Consistent marginals for the spin-(1, ½, ½, 1) Heisenberg chain of linked tetrahedra

Each cell n ∈ ℤ has spins aₙ, bₙ, cₙ and dₙ of lengths 1, ½, ½ and 1 (ħ = 1), and

H = Σₙ [aₙ·bₙ + aₙ·cₙ + aₙ·dₙ + bₙ·cₙ + bₙ·dₙ + cₙ·dₙ + 0.5 dₙ·aₙ₊₁].

Bound the ground-state energy per cell, e, by requiring a cluster's density matrix to look translation invariant.

Gaps and percentages come from the printed, rounded numbers, unless stated otherwise.

On the consecutive sites a₁, b₁, c₁, d₁, a₂, b₂, c₂ (written a₁…c₂), sharing each term equally among its copies gives

K = (1/2) (a₁·b₁ + a₂·b₂ + a₁·c₁ + a₂·c₂ + b₁·c₁ + b₂·c₂ + d₁·a₂) + a₁·d₁ + b₁·d₁ + c₁·d₁,

whose translates add up to H. The lowest sectors of K begin at −3.479 for total spin 0 (13 multiplets), −3.484 for 1 (30) and −3.148 for 2 (29). So e ≥ −3.484 (bounds are verified and rounded outwards). Averaged over translations, the true state has the same reduced density matrix (marginal) on a₁b₁c₁ and a₂b₂c₂, and minimizing ⟨K⟩ under that condition raises the bound to −3.073. To see what matters, each row below requires one more operator to have the same mean on all its copies in the cluster. Each was picked for its gain and simplicity, from up to 13 tried at that step.

operator | copies' means in the previous optimal density matrix | e ≥ | part of the full gain so far | lost if only this row is dropped (from unrounded values)
{bₙ·aₙ, aₙ·cₙ} (anticommutator) | 0.50, 1.54 | −3.361 | 30% | under 0.1%
aₙ·bₙ | 0.50, −0.57 | −3.267 | 53% | 32%
aₙ·cₙ | 0.38, −0.66 | −3.207 | 67% | 32%
bₙ·cₙ | 0.25, −0.46 | −3.073 | 100% | 33%

The multipliers of these conditions add terms that cancel between translates. Rounded, they give the certificate

K′ = a₁·b₁ + a₁·c₁ + a₁·d₁ + b₁·c₁ + b₁·d₁ + c₁·d₁ + 0.5 d₁·a₂.

The multiplier of {bₙ·aₙ, aₙ·cₙ} rounds to zero. The cluster also holds b₂ and c₂, which this operator leaves free but the sectors count. The lowest sectors of K′ begin at −3.073 for total spin 0, −3.073 for 1 and −(7 + 2√7)/4 ≈ −3.073 for 2. So e ≥ −3.073.

Matrix-product states of bond dimension χ give e ≤ −2.699 (χ = 2), −2.926 (χ = 4), −2.932 (χ = 8), −2.936 (χ = 16) and −2.938 (χ = 32). The best product state found has −1.750, so the correlation energy is about 1.188. The table's three lower bounds impose no condition, equal means for the terms of H, and equal marginals. The gap from the third to −2.938 is given relative to the correlation energy.

best cluster tried of each length | states | no condition | terms of H | marginals | gap | time
a₁…a₂ | 108 | −3.073 | −3.073 | −3.073 | 11% | 0.2 s
a₁…b₂ | 216 | −3.788 | −3.073 | −3.073 | 11% | 0.2 s
a₁…c₂ | 432 | −3.484 | −3.073 | −3.073 | 11% | 0.2 s
a₁…d₂ | 1296 | −3.073 | −3.073 | −3.073 | 11% | 0.4 s
a₁…a₃ | 3888 | −3.021 | −2.990 | −2.990 | 4.4% | 2 s
b₁…c₃ | 5184 | −4.204 | −3.073 | −3.073 | 11% | 3 s

Hence −2.990 ≤ e ≤ −2.938. The lower bound comes from the marginals on a₁…a₃, by a separate certificate that is not printed. On b₁…c₃, operators outside H add nothing to the digits of −3.073.

uncertified mean | optimum on 7 spins | on 10 | trial state
aₙ·bₙ | 0.000 | 0.000 | 0.000
aₙ·cₙ | 0.000 | 0.000 | 0.000
aₙ·dₙ | −1.751 | −1.751 | −1.784
bₙ·cₙ | −0.750 | −0.750 | −0.750
bₙ·dₙ | 0.000 | 0.000 | 0.000
cₙ·dₙ | 0.000 | 0.000 | 0.000
dₙ·aₙ₊₁ | −1.143 | −1.143 | −0.810
{bₙ·aₙ, aₙ·cₙ} | −1.000 | −1.000 | −1.000

With coefficient g on O = dₙ·aₙ₊₁, equal marginals within b₁…c₃ and freshly optimized trial states with χ ≤ 16 give:

g | e ≥ | e ≤ | product state | gap | ⟨O⟩ at the optimum | in the trial state
0.25 | −2.838 | −2.794 | −1.500 | 3.4% | −0.690 | −0.362
0.5 | −3.073 | −2.935 | −1.750 | 12% | −1.143 | −0.775
0.75 | −3.391 | −3.214 | −2.000 | 15% | −1.370 | −1.290
1 | −3.751 | −3.552 | −2.250 | 15% | −1.500 | −1.401
1.5 | −4.543 | −4.289 | −2.750 | 17% | −1.655 | −1.543